The C4–O14 π bond order in dibenzo-p-dioxin from energy bounds alone

Dibenzo-p-dioxin, C₁₂H₈O₂, has the SMILES c1ccc2c(c1)Oc1ccccc1O2, whose order numbers its heavy atoms. It is held planar, with these (y, z) in Å and their images under y → −y and z → −z: C1 (0.70, 3.59), C3 (−1.40, 2.38), C4 (−0.70, 1.17), O7 (1.43, 0). Hydrogens lie on the outer bisectors, with C–H = 1.09 Å. Ĥ is the Coulomb Hamiltonian of 8 of its 16 valence π electrons (88 electrons in all are frozen) in 9 orbitals: π₅² π₆² π₇² π₈² of Hartree–Fock (RHF) in 6-31G, and the lowest 5 of the 6 virtual π combinations closest to the STO-3G space. Its rounded integrals define a finite-basis problem, not the continuum one. Energies are in mEh, with totals counted from E(RHF) = −608.546 Eh. The Fock levels are π₅ −357, π₆ −356, π₇ −329, π₈ −294 (14% each on O14 and O7), π₉ 194, π₁₀ 213, π₁₁ 220, π₁₂ 242 and π₁₃ 430. Percentages are uncertified weights of orbitals on atoms and, below, of vectors in excitations i → a of the RHF determinant (only the largest are listed).

ψ is the lowest of 1368 ¹Ag states (in D₂h), and A is the C4–O14 π bond order, ½(u†v + v†u) summed over spin, for their atomic p_x orbitals u and v, averaged over its D₂h images. Operators are projected on these states. Atomic orbitals are the valence STO-3G functions, projected on all valence π orbitals, inactive ones included, and Löwdin-orthogonalized. Enclose ⟨A⟩ in ψ from the concavity of the lowest energy of Ĥ + λA, using a sharp floor under the second level and these trial states, found anew at each λ in fixed orbitals: configuration interaction with at most a given number of unpaired electrons, the seniority. Bounds are rounded outwards. Widths are taken from the printed bounds; other table entries, intermediate steps and diagnostics use unrounded values.

As exceptions, the worked example's bounds on ⟨A⟩, its δ and each λ* come from the printed numbers. The Ritz bound U is rounded up, and Temple's L down.

Shell by shell, RHF gives 0.5355 (frozen electrons) − 2×0.0260 (π₇) − 2×0.1156 (π₈) ≈ 0.252. A's spectrum lies between A₋ = 0.07 and A₊ = 0.549. With ψ as a trial state, the lowest ¹Ag level of Ĥ + λ(A − 0.252) obeys E₀(λ) ≤ E₀(0) + λ(⟨A⟩ − 0.252). So ⟨A⟩ is enclosed by a Ritz bound U ≥ E₀(0) and Temple's L = E − σ²/(β − E) ≤ E₀(±λ), where E and σ are a trial state's mean energy and spread. β is the second level (at λ = 0, 38% π₈ → π₁₁) rounded down, and is proved by an untimed Cholesky factorization after lifting the lowest state. λ is in mEh.

Seniority 4 (1056 functions) has U = −70.55. At λ = 500, L = −73.462 − 43.446²/(238 + 73.462) ≈ −79.53, so ⟨A⟩ ≥ 0.252 + (−79.53 + 70.55)/500 ≈ 0.234. At λ = −500, L = −77.734 − 45.426²/(204 + 77.734) ≈ −85.06, so ⟨A⟩ ≤ 0.252 + (−70.55 + 85.06)/500 ≈ 0.282.
λ | E | σ | β | L | ⟨A⟩
−2000 | −184.61 | 83.4 | −27 | −228.73 | ≤ 0.332
−1000 | −97.17 | 54.2 | 163 | −108.45 | ≤ 0.290
−500 | −77.73 | 45.4 | 204 | −85.06 | ≤ 0.282
−200 | −72.11 | 42.7 | 221 | −78.35 | ≤ 0.291
0 | −70.56 | 42.0 | 229 | −76.46 | –
200 | −70.60 | 42.1 | 235 | −76.40 | ≥ 0.222
500 | −73.46 | 43.4 | 238 | −79.53 | ≥ 0.234
1000 | −85.03 | 48.3 | 233 | −92.36 | ≥ 0.230
2000 | −131.26 | 63.1 | 189 | −143.68 | ≥ 0.215

Summed over excited states, the uncertified curvature −E₀″(0) is χ = 2×0.0266²/301 (38% π₈ → π₁₁) + 2×0.0688²/407 (35% π₈ → π₁₁) + 2×0.0164²/428 (41% π₆ → π₉) + 2×0.0407²/452 (41% π₇ → π₁₂) + … ≈ 4.14×10⁻⁵. If the uncertainty δ = U − L(0) = 5.91 and χ stayed constant, ±λ would give a width of 2δ/λ + χλ, which is least, 0.044, at λ* = √(11.82/(4.14×10⁻⁵)) ≈ 530. Of the actual 0.048, rounding aside, about 47% comes from the errors of L, 44% from curvature and the rest from the error of U.

For each trial space, trying round λ in a range set by λ*, the excitation gap and A's spread, and with the width in units of 0.00347, the distance from RHF's 0.25234 to the uncertified true 0.25581:
trial | dimension | ms each | δ | λ* | best λ tried | lower | upper | width
RHF | 1 | <0.1 | 240 | 3400 | 2000, −1000 | A₋ | A₊ | 140
seniority 0 | 126 | 1 | 180 | 2900 | 2000, −1000 | A₋ | A₊ | 140
seniority 2 | 336 | 9 | 180 | 2900 | 2000, −1000 | 0.14 | 0.49 | 100
seniority 4 | 1056 | 180 | 5.9 | 530 | ±500 | 0.234 | 0.282 | 14
seniority 6 | 1326 | 330 | 4.7 | 480 | ±500 | 0.237 | 0.277 | 12

Of the uncertified shift, 0.00347, changes of occupation (chiefly π₆ −0.050, π₇ −0.051, π₈ −0.049, π₁₀ +0.051 and π₁₁ +0.050) supply 0.00310. The other 0.00037 is off-diagonal, A_pq times the density matrix, with its largest terms from π₈–π₁₁ (2×0.0563×0.00427 ≈ 0.00048) and π₇–π₁₂ (2×0.0437×(−0.00138) ≈ −0.00012).